Casimir bounds for V₁₂ as a closed ladder of 6 rungs with crossed diagonals

All 12 sites are V⁴⁺ (s = 1/2). H = Σ J Sᵢ·Sⱼ over 30 bonds (model values, cm⁻¹):
J = 40 on the path 1–2–…–12, 1–6, 1–7, 1–8, 1–12, 2–7, 2–8, 2–9, 3–8, 3–9, 3–10, 4–9, 4–10, 4–11, 5–10, 5–11, 5–12, 6–11, 6–12, 7–12
Bound E₀, the lowest of its 4096 energies, by splitting H into solvable pieces.

Bounds are rounded outwards (lower ones down, upper ones up). Gaps, the slack and its shares come from the printed numbers.

If H is a sum of pieces, E₀ is at least the sum of their lowest eigenvalues. S(A) sums the spins on the sites A, so S(A)² = Σ s(s+1) + 2Σ Sᵢ·Sⱼ. Two such spins of sizes a and b, coupled to c (written a ⊗ b → c), have S(A)·S(B) = [c(c+1) − a(a+1) − b(b+1)]/2. Images are under the 768 symmetries generated by (6 12), (5 11), (4 10), (3 9), (1 2)(3 6)(4 5)(7 8)(9 12)(10 11) and (1 6 5 4 3 2)(7 12 11 10 9 8).

Minimizing each bond, E₀ ≥ −30×40×(1/2)×(1/2 + 1) = −900. That would need S₁·S(2,6,7,8,12) = −5×0.75 = −3.75, below its minimum −1.75.

A star is a site with some of its neighbours. A linear program shares the couplings among stars:
  20 S₁·S(2,6,7,8,12) ≥ −20×(1/2)×(5/2 + 1) = −35 [12 images]
Pairs in several pieces get their full J: 2×20 = 40 on 1–2, 1–7 (and pairs equivalent by symmetry). So E₀ ≥ −12×35 = −420. No weights do better: ⟨Sᵢ·Sⱼ⟩ = −0.375 on 1–2; −0.25 on 1–7 (and images) obeys all such inequalities at this energy. But it makes S(1,2,7,8)² = 3 + 2×(−4×0.375 − 2×0.25) = −1, below its minimum 0.

Adding triangles and tetrahedra:
  10 S₁·S(2,6,8,12) ≥ −10×(1/2)×(2 + 1) = −15 [12 images]
  10 S(1,2,7,8)² ≥ 0 [6 images]
Pairs in several pieces get their full J: 20 + 2×10 = 40 on 1–2; 2×20 = 40 on 1–7 (and pairs equivalent by symmetry). Subtract the squares' s(s+1) terms, 240×0.75 = 180. So E₀ ≥ −12×15 − 180 = −360. Bicliques such as S(1,7)·S(2,6,8,12) gain nothing.

S(A)², S(B)² and S(A)·S(B) commute, so mixed pieces are solvable too, bonded or not:
  20 S(1,7)·S(2,6,8,12) + 20 S(1,7)² is least at 1 ⊗ 2 → 1: 20×(−3) + 20×2 = −20 [6 images]
Pairs in several pieces get their full J: 2×20 = 40 on 1–2 (and pairs equivalent by symmetry). Subtract the squares' s(s+1) terms, 240×0.75 = 180. So E₀ ≥ −6×20 − 180 = −300.

Any state's mean energy bounds E₀ from above. A collinear state with 2, 4, 6, 8, 10, 12 down frustrates 1–7, 2–8, 3–9, 4–10, 5–11, 6–12 and gives −24×10 + 6×10 = −180. In a coupled state Sᵢ acts as gᵢS(A) (projection theorem), with g = 1 at first. Joining A to B adds the energy K times the product S(A)·S(B), where K = Σ J gᵢgⱼ over the bonds between them:
  Align S(1,5,7,11) to 2: g = 1/4, inner bonds 2×40×0.25 = 20.
  Align S(2,4,8,10) to 2: g = 1/4, inner bonds 2×40×0.25 = 20.
  Align S(3,9) to 1: g = 1/2, inner bonds 40×0.25 = 10.
  Align S(6,12) to 1: g = 1/2, inner bonds 40×0.25 = 10.
  S(2,4,8,10) with S(3,9), 2 ⊗ 1 → 1: product (2 − 6 − 2)/2 = −3, K = 8×40×(1/4)×(1/2) = 40, energy −120; g scales by (6 − 3)/2 = 3/2 and −1/2.
  S(1,5,7,11) with S(2,3,4,8,9,10), 2 ⊗ 1 → 1: product (2 − 6 − 2)/2 = −3, K = 8×40×(1/4)×(3/8) = 30, energy −90; g scales by (6 − 3)/2 = 3/2 and −1/2.
  S(1…5,7…11) with S(6,12), 1 ⊗ 1 → 0: product (0 − 2 − 2)/2 = −2, K = 8×40×(3/8)×(1/2) = 60, energy −120.
So E₀ ≤ 2×20 + 2×10 − 2×120 − 90 = −270, with S = 0.

method | certified E₀ | relative gap to −284.69
30 bonds | ≥ −900.00 | 216%
+ 312 stars | ≥ −420.00 | 48%
+ 30 triangles and tetrahedra | ≥ −360.00 | 26%
+ 72 bicliques | ≥ −360.00 | 26%
6 pieces as above | ≥ −300.00 | 5.4%
SDP, ⟨O†O⟩ ≥ 0 for O linear in the spins (4 moments, <0.1 s) | ≥ −540.01 | 90%
SDP, O quadratic (30 moments, 0.1 s) | ≥ −286.18 | 0.52%
collinear | ≤ −180.00 | 37%
coupled | ≤ −270.00 | 5.2%
diagonalization (blocks ≤ 297, <0.1 s) | −284.70 to −284.69 | 0

Uncertified ⟨Sᵢ·Sⱼ⟩, averaged over images, in the ground state (coupled state in brackets): −0.359 (−0.344) on 1–2, 0.250 (0.250) on 1–7. The last split's slack, −284.69 + 300 = 15.31, divides among its pieces by how far their means in that state (from unrounded correlations) exceed their minima:
piece | mean | minimum | share with images
20 S(1,7)·S(2,6,8,12) + 20 S(1,7)² | −17.45 | −20 | 100%

Diagonalization finds S = 0 for the ground state. It puts other total spins, led by 1, above −255.88, so at least 28.81 cm⁻¹ higher.